Cutting 2-phenylnaphthalene into fragments: lower bounds in the Hubbard model

The molecule is C₁₆H₁₂, with the SMILES c1ccc(-c2ccc3ccccc3c2)cc1. Its 16 carbons, numbered in that order, have one π orbital each, and the 18 bonds are 1–2–…–14, 15–16, 1–16, 4–15, 5–14 and 8–13. The Hamiltonian is H = −t Σ hᵢⱼ + U Σ nᵢ↑nᵢ↓, where hᵢⱼ = Σσ (c†ᵢσ cⱼσ + h.c.) hops along a bond. Here t = 1 and U = 12, so energies are in units of t.

We bound E₀, the lowest energy of this finite lattice model with 16 π electrons, using interacting pieces of at most six atoms.

Bounds are rounded outwards (lower ones down, upper ones up, after a tiny safety margin that can shift even round values). Gaps and percentages come from the printed numbers.

From above, the best determinant found, which breaks spin symmetry with |n↑ − n↓| up to 0.97, gives −2.972 and a matrix-product state of bond dimension 200 gives E₀ ≤ −3.961, with a hopping energy of −7.75. For a lower bound, put xᵢ = nᵢ − 1 and qᵢ = xᵢ²/2. Since Σxᵢ = 0, the on-site terms equal 12Σqᵢ. If H is cut into pieces, E₀ is at least the sum of their lowest eigenvalues, each taken over all electron numbers N and spins S (Anderson's bound).

Start with the hexagons with linking pieces. A linking piece is a bond that those rings miss, with its neighbours if that makes at most six. Each term is shared equally among those of the four pieces that contain it.

piece | how many | N, S | energy ≥
−(h₁₂ + h₁,₁₆ + h₂₃ + h₁₅,₁₆) − (1/2)(h₃₄ + h₄,₁₅) + 12(q₁ + q₂ + q₁₆) + 6(q₃ + q₄ + q₁₅) | 1 | 6, 0 | −1.3281
−(1/2)(h₃₄ + h₄,₁₅ + h₅₆ + h₅,₁₄) − h₄₅ + 6(q₃ + q₄ + q₅ + q₆ + q₁₄ + q₁₅) | 1 | 6, 0 | −0.8638
−(1/2)(h₅₆ + h₅,₁₄ + h₈,₁₃) − (h₆₇ + h₇₈ + h₁₃,₁₄) + 6(q₅ + q₆ + q₈ + q₁₃ + q₁₄) + 12q₇ | 1 | 6, 0 | −1.4873
−(h₈₉ + h₉,₁₀ + h₁₀,₁₁ + h₁₁,₁₂ + h₁₂,₁₃) − (1/2)h₈,₁₃ + 6(q₈ + q₁₃) + 12(q₉ + q₁₀ + q₁₁ + q₁₂) | 1 | 6, 0 | −1.4713

So E₀ ≥ −1.3281 − 0.8638 − 1.4873 − 1.4713 = −5.1505. The pieces' ground states disagree: ⟨h₅₆⟩ is 0.34 in {3, 4, 5, 6, 14, 15} but 0.52 in {5, 6, 7, 8, 13, 14} (the symmetry-averaged trial state has 0.40), and ⟨q₁₄⟩ is 0.007 in {3, 4, 5, 6, 14, 15} but 0.046 in {5, 6, 7, 8, 13, 14} (the trial state has 0.018). Moving a little of a term to the piece where it contributes the higher energy raises the sum.

The next table tunes the shares, then adds a free-electron piece that spans the whole graph (its minimum is −Σ|one-electron levels|), and then lets overlapping pieces trade terms Sᵢ·Sⱼ, xᵢxⱼ and longer hops that cancel in the sum.

pieces | how many | atoms in each | equal | tuned | free piece | trades | gap/hopping energy | seconds
bonds | 18 | 2 | −12.114 | −12.001 | −11.947 | −11.947 | 103% | 1.1
stars (an atom and its neighbours) | 16 | 3–4 | −6.639 | −4.887 | −4.887 | −4.845 | 11% | 3.1
connected triples | 24 | 3 | −7.238 | −5.651 | −5.651 | −5.636 | 22% | 3.2
hexagons with linking pieces | 4 | 6 | −5.151 | −4.610 | −4.610 | −4.569 | 7.8% | 15
connected sets of four | 36 | 4 | −6.885 | −4.621 | −4.621 | −4.466 | 6.5% | 27
bonds with all their neighbours | 18 | 4–6 | −6.203 | −4.427 | −4.427 | −4.321 | 4.6% | 19

For the bonds with all their neighbours, the three steps remove 79%, 0% and 5% of the equal shares' gap. The connected sets of four end above the hexagons with linking pieces, although the latter have up to six atoms.

Here is a whole certificate on the bonds with all their neighbours, with the shares from the column “tuned” rounded. Copies are images under the symmetry (2↔16, 3↔15). A piece's slack is its mean in the symmetry-averaged trial state less its bound.

piece | copies | N, S | energy ≥ | slack
−0.24h₁₂ − 0.42h₂₃ − 0.17h₃₄ + 0.29q₁ + 5.28q₂ + 4.36q₃ − 0.05q₄ | 2 | 3, 1/2 or 5, 1/2 | −0.214 | 0.020
−0.53h₁₂ − 0.23h₁,₁₆ − 0.3h₂₃ + 5.71q₁ + 6.53q₂ + 0.39q₃ − 0.07q₁₆ | 2 | 3, 1/2 or 5, 1/2 | −0.273 | 0.023
−0.28(h₂₃ + h₄,₁₅) − 0.55h₃₄ − 0.24h₄₅ + 0.26q₂ + 6.59q₃ + 5.94q₄ − 0.03q₅ + 0.66q₁₅ | 2 | 5, 1/2 | −0.323 | 0.038
0.05(q₄ + q₅) | 1 | 2, 0 or 2, 1 | −0.001 | 0.003
−0.3h₄₅ − 0.66h₅₆ − 0.35h₅,₁₄ − 0.36h₆₇ − 0.04q₄ + 7.11q₅ + 8.16q₆ + 0.34q₇ + 0.89q₁₄ | 1 | 5, 1/2 | −0.406 | 0.048
−0.22(h₄₅ + h₅₆) − 0.43h₅,₁₄ − 0.19h₁₃,₁₄ + 0.21q₄ + 4.99q₅ + 0.39q₆ − 0.05q₁₃ + 4.78q₁₄ | 1 | 5, 1/2 | −0.253 | 0.036
−0.12h₅₆ − 0.29h₆₇ − 0.14h₇₈ − 0.03q₅ + 3.07q₆ + 3.35q₇ + 0.13q₈ | 1 | 3, 1/2 or 5, 1/2 | −0.143 | 0.016
−0.22h₅,₁₄ − 0.26h₈,₁₃ − 0.27h₁₂,₁₃ − 0.5h₁₃,₁₄ − 0.06q₅ + 0.25q₈ + 0.49q₁₂ + 5.85q₁₃ + 5.55q₁₄ | 1 | 5, 1/2 | −0.300 | 0.040
−0.35h₆₇ − 0.62h₇₈ − 0.3h₈₉ − 0.26h₈,₁₃ + 0.38q₆ + 7.79q₇ + 6.45q₈ + 0.69q₉ − 0.03q₁₃ | 1 | 5, 1/2 | −0.369 | 0.044
−0.23h₇₈ − 0.48h₈₉ − 0.21h₈,₁₃ − 0.27h₉,₁₀ + 0.51q₇ + 5.12q₈ + 6.13q₉ + 0.26q₁₀ − 0.03q₁₃ | 1 | 4, 0 or 6, 0 | −0.284 | 0.034
−0.01(h₇₈ + h₈₉ + h₈,₁₃ + h₁₂,₁₃ + h₁₃,₁₄) + 0.01(q₇ + q₉ + q₁₂ + q₁₄) + 0.13q₈ + 0.15q₁₃ | 1 | 6, 0 | −0.018 | 0.006
−0.21h₈₉ − 0.48h₉,₁₀ − 0.25h₁₀,₁₁ − 0.05q₈ + 5.24q₉ + 5.72q₁₀ + 0.31q₁₁ | 1 | 4, 0 | −0.239 | 0.021
−0.26h₈,₁₃ − 0.29h₁₁,₁₂ − 0.55h₁₂,₁₃ − 0.3h₁₃,₁₄ − 0.03q₈ + 0.27q₁₁ + 6.68q₁₂ + 6.15q₁₃ + 0.77q₁₄ | 1 | 5, 1/2 | −0.337 | 0.041
−0.25h₉,₁₀ − 0.52h₁₀,₁₁ − 0.29h₁₁,₁₂ − 0.07q₉ + 5.76q₁₀ + 6.25q₁₁ + 0.42q₁₂ | 1 | 4, 0 | −0.276 | 0.023
−0.23h₁₀,₁₁ − 0.42h₁₁,₁₂ − 0.17h₁₂,₁₃ + 0.26q₁₀ + 5.17q₁₁ + 4.4q₁₂ − 0.04q₁₃ | 1 | 4, 0 | −0.208 | 0.018

So E₀ ≥ −2×0.214 − 2×0.273 − 2×0.323 − 0.001 − 0.406 − 0.253 − 0.143 − 0.300 − 0.369 − 0.284 − 0.018 − 0.239 − 0.337 − 0.276 − 0.208 = −4.454. The slacks of all copies add up to 0.492, which is this certificate's gap up to rounding, and 15% of that lies in the piece on {2, 3, 4, 5, 15} and its image. The best entry in the table of all the cuts gives −4.321 ≤ E₀ ≤ −3.961.